Rabi-coupled bosons on the chain of linked squares at filling 1

Each site of the infinite chain of linked squares (rings ABAB, each joined to the next by a link between A sites) holds any number of bosons a and b, with n = n_a + n_b. An A site (1/2 of all) has 2 ring bonds and 1 link bond, and a B site has 2 ring bonds.
H = −Σ_ring K_ij − ½ Σ_link K_ij + Σ u_i, with K_ij = a_i†a_j + b_i†b_j + h.c. and u = (3/2)n_a(n_a − 1) + (3/2)n_b(n_b − 1) − (3/2)n_a n_b − ½(a†b + b†a).
Bound e, the lowest energy per site at mean density ⟨n⟩ = 1.

Bounds and percentage ranges are rounded outwards (lower ends down, upper ends up). Gaps and other percentages come from the printed numbers.

Anderson's bound writes H as a sum of overlapping cluster Hamiltonians h, each at least its lowest level. A chemical potential handles the density: replacing u by v = u + 2.7n shifts e by 2.7. Each h conserves N = Σ n, so small N can be diagonalized (levels at or near the minimum are rounded down, to certified floors). For the tail of large N, h is bounded by a sum of one-site floors, since ±K_ij ≤ n_i + n_j, and minimizing over the composition, with a†b + b†a ≤ n, gives u ≥ (3/8)n² − 2n.
A ring bond, from A to B, has h = −K₁₂ + 0.4v₁ + ½v₂. For N = 0…7 the lowest levels are 0, −0.016, −0.1214, −0.008, 0.162, 0.529, 1.009, 1.664. For whole n the floor is 0.15n² − 0.72n ≥ 0.65n − 3.1 on A and 0.1875n² − 0.65n ≥ 0.65n − 2.2125 on B, so h ≥ 0.65N − 5.3125, which is at least −0.1125 from N = 8 on.
A link bond has h = −½K₁₂ + 0.2(v₁ + v₂). For N = 0…5 the lowest levels are 0, −0.06, −0.159, −0.1581, −0.131, −0.016, and none is below 0.150 from there to N = 9. For whole n the floor is 0.075n² − 0.36n ≥ 0.3n − 1.44 on each end, so h ≥ 0.3N − 2.88, which is at least 0.12 from N = 10 on.
So e ≥ −2.7 − 0.1214 + 1/4 × (−0.159) ≥ −2.862.

Trial states bound e from above. The best Gutzwiller product of one-site states that was found has probabilities P(0), P(1), … ≈ 0.307, 0.382, 0.229, 0.069, 0.012, 0.001, <0.001, … with |⟨a⟩| = 0.72 and |⟨b⟩| = 0.72 on A, and 0.390, 0.379, 0.182, 0.043, 0.006, <0.001, … with |⟨a⟩| = 0.65 and |⟨b⟩| = 0.65 on B. From its unrounded amplitudes, on-site energy −0.5077 and hopping −2.1395 give e ≤ −2.647. Products of clusters of 2 sites, holding 1/2 of the ring bonds, give −2.661. Matrix-product states of bond dimension 2, 4 and 8 give −2.670, −2.690 and −2.694.

In the table, a cluster's bonds first have equal weights within a class, each with its share of its ends. Then each u, n and bond gets its own weight. The chemical potential is optimized for every entry. Sectors up to the listed N (lower for a row's smaller clusters) are certified one by one, on symmetric states, which hold the lowest level by Perron–Frobenius. Gaps from the reweighted bounds to −2.694 are relative to T = 2.16, the size of the hopping energy in the matrix-product state.
clusters | sites | N ≤ | states in the largest sector | e ≥ (equal) | e ≥ (reweighted) | gap | seconds
bonds | 2, 2 | 18 | 1330 | −2.862 | −2.859 | 7.6% | 1
pairs of adjacent bonds of one class + link bonds | 3, 3, 2 | 16 | 10317 | −2.775 | −2.768 | 3.4% | 3
4-rings + link bonds | 4, 2 | 20 | 230230 | −2.751 | −2.747 | 2.5% | 56

Once averaged over the lattice's symmetries, a state has the same ⟨n⟩, ⟨u⟩ and ⟨K⟩ throughout each class, and reweighting exploits that. The optimum of the equally weighted 4-rings + link bonds has these uncertified averages:
part | averages | its best share of the class's u or K
α: 2 A sites of degree 2 | ⟨n⟩ = 1.06, ⟨u⟩ = −0.59 | 0.88
β: 2 B sites of degree 2 | ⟨n⟩ = 0.85, ⟨u⟩ = −0.47 | 1.00
4 ring bonds α–β | ⟨K⟩ = 1.83 | 1.00
γ: 2 A sites of degree 1 | ⟨n⟩ = 1.50, ⟨u⟩ = −0.79 | 0.12
1 link bond γ–γ | ⟨K⟩ = 2.92 | 1.00
After reweighting, ⟨u⟩ = −0.63 on A sites, ⟨u⟩ = −0.49 on B sites, ⟨K⟩ = 1.91 on ring bonds and ⟨K⟩ = 2.22 on link bonds. Leaving the weights of n or of u unoptimized gives −2.747 or −2.748. With all weights free, also making equivalent sites agree on every P(n) up to n = 4 gives −2.744. Thus −2.744 ≤ e ≤ −2.694, and the Gutzwiller bound is too high by 2.1% to 4.5% of T.

With the hopping scaled by s, using reweighted bonds:
s | e ≥ | Gutzwiller e ≤
1/4 | −1.224 | −1.121
1/2 | −1.754 | −1.602
3/4 | −2.303 | −2.117
5/4 | −3.418 | −3.185
3/2 | −3.980 | −3.730
2 | −5.105 | −4.830
As e is concave in s, the true hopping energy at s = 1 is at least (−5.105 + 2.694)/1 = −2.411 and at most (−2.694 + 1.224)/0.75 = −1.96.